Temple and Schur bounds for Cu₃Cr₂ as an open chain of 5

Sites 1, 5 are Cr³⁺ (s = 3/2); sites 2, 3, 4 are Cu²⁺ (s = 1/2). H = Σ J Sᵢ·Sⱼ over 4 bonds (model values, cm⁻¹):
J = 35 on 2–3, 3–4
J = 20 on 1–2, 4–5
Bound E(S), the lowest energy of total spin S, and find the ground state's spin.

Bounds are rounded outwards (lower ones down, upper ones up), and the squared elements w and the terms of Schur's sum are rounded up. Errors and differences come from the printed numbers.

With S(…) summing spins, H is H₀ = 20 S(1,3)·S₂ + 20 S₄·S₅ plus V = 15 S₂·S₃ + 35 S₃·S₄. If S(1,3), S(1,2,3) and S(4,5) have spins a, b and c, H₀ has Kambe's levels ε = −10 a(a+1) + 10 b(b+1) + 10 c(c+1) − 52.5. Piece by piece,
  15 S₃·S(2,4) ≥ −15×(1/2)×(1 + 1) = −15
  20 S₃·S₄ ≥ −20×(1/2)×(1/2 + 1) = −15
Pairs in several pieces get their full J: 20 + 15 = 35 on 3–4. So V ≥ −15 − 15 = −30.

By Weyl, a sector's nth level is at least its nth ε − 30; ρ is this bound for n = 2. Its first Kambe state has ⟨H⟩ = η ≥ E, where each bond of V adds J × projection factors × the dot product of the groups it joins. V's squared elements w to other states follow from 6j symbols, and only nonzero ones are listed. Temple gives E ≥ η − Σw/(ρ − η) if η < ρ. The Schur complement gives E ≥ L if L < ρ and Σ w/(ε − 30 − L) ≤ η − L.

S = 5/2, 7 multiplets: (a, b, c) = (2, 3/2, 1) at ε = −55, (1, 3/2, 1) at −15, (2, 3/2, 2) at −15, (1, 1/2, 2) at −5, …
  η = −55 + 15×(1/4)×(−3/2) + 35×(3/10)×(−1/4)×(3/2) = −64.5625, and ρ = −45.
  To (1, 3/2, 1) at −15: w = (10×15 − 35)²×3/1280 < 31
  To (2, 3/2, 2) at −15: w = 35²×567/6400 < 108.6
  To (1, 1/2, 2) at −5: w = 35²×15/128 < 143.6
  To (2, 5/2, 1) at −5: w = 35²×7/3200 < 2.68
  To (1, 3/2, 2) at 25: w = 35²×21/1280 < 20.1
  To (2, 5/2, 2) at 35: w = 35²×7/1600 < 5.36
  Temple: E ≥ −64.5625 − 311.34/19.5625 ≥ −80.48.
  Schur: L = −73.6 works, as 31/28.6 + 108.6/28.6 + 143.6/38.6 + 2.68/38.6 + 20.1/68.6 + 5.36/78.6 ≤ 1.084 + 3.798 + 3.721 + 0.07 + 0.294 + 0.069 = 9.036 ≤ 9.0375.

S = 3/2, 8 multiplets: (a, b, c) = (2, 3/2, 1) at ε = −55, (1, 1/2, 1) at −45, (1, 3/2, 1) at −15, (2, 3/2, 2) at −15, …
  η = −55 + 15×(1/4)×(−3/2) + 35×(3/10)×(−1/4)×(−1) = −58, and ρ = −75.
  To (1, 1/2, 1) at −45: w = 35²×25/768 < 39.88
  To (1, 3/2, 1) at −15: w = (15×15 + 35)²×1/960 < 70.42
  To (2, 3/2, 2) at −15: w = 35²×27/400 < 82.69
  To (1, 1/2, 2) at −5: w = 35²×5/256 < 23.93
  To (2, 5/2, 1) at −5: w = 35²×9/6400 < 1.723
  To (1, 3/2, 2) at 25: w = 35²×1/80 < 15.32
  To (2, 5/2, 2) at 35: w = 35²×63/6400 < 12.06
  Temple fails, as η ≥ ρ.
  Schur: L = −77.82 works, as 39.88/2.82 + 70.42/32.82 + 82.69/32.82 + 23.93/42.82 + 1.723/42.82 + 15.32/72.82 + 12.06/82.82 ≤ 14.142 + 2.146 + 2.52 + 0.559 + 0.041 + 0.211 + 0.146 = 19.765 ≤ 19.82.

S = 1/2, 6 multiplets: (a, b, c) = (2, 3/2, 1) at ε = −55, (1, 1/2, 1) at −45, (1, 3/2, 1) at −15, (2, 3/2, 2) at −15, …
  η = −55 + 15×(1/4)×(−3/2) + 35×(3/10)×(−1/4)×(−5/2) = −54.0625, and ρ = −75.
  To (1, 1/2, 1) at −45: w = 35²×5/384 < 15.96
  To (1, 3/2, 1) at −15: w = (6×15 + 35)²×5/768 < 101.8
  To (2, 3/2, 2) at −15: w = 35²×27/1280 < 25.84
  To (1, 3/2, 2) at 25: w = 35²×1/256 < 4.786
  To (2, 5/2, 2) at 35: w = 35²×9/640 < 17.23
  Temple fails, as η ≥ ρ.
  Schur: L = −75.92 works, as 15.96/0.92 + 101.8/30.92 + 25.84/30.92 + 4.786/70.92 + 17.23/80.92 ≤ 17.348 + 3.293 + 0.836 + 0.068 + 0.213 = 21.758 ≤ 21.8575.

Diagonalization certifies −70.514 ≤ E(5/2) ≤ −70.513. Errors from that upper end, relative to η − E ≈ −64.5625 + 70.513 = 5.9505, with Schur and Ritz keeping the lowest Kambe states exactly:
  Weyl: ≥ −85 (243%)
  Temple: ≥ −80.48 (167%)
  1 state: ≥ −73.6 (52%), ≤ −64.5625 (100%)
  3 states: ≥ −72.75 (38%), ≤ −67.34 (53%)
  5 states: ≥ −70.588 (1.3%), ≤ −70.27 (4.1%)
  6 states: ≥ −70.548 (0.59%), ≤ −70.429 (1.4%)
Second-order perturbation theory, −64.5625 − 31/40 − 108.6/40 − 143.6/50 − 2.68/50 − 20.1/80 − 5.36/90 ≈ −71.29, is too low by 13% of η − E.

For other spins Weyl gives E(7/2) ≥ −45 from (2, 3/2, 2), E(9/2) ≥ 5 from (2, 5/2, 2). That leaves S = 1/2, 3/2 and 5/2 open. With every sector diagonalized, E(5/2) ≤ −70.513 and any other spin has E ≥ −66.431, so 5/2 is lowest, by at least 4.082 cm⁻¹.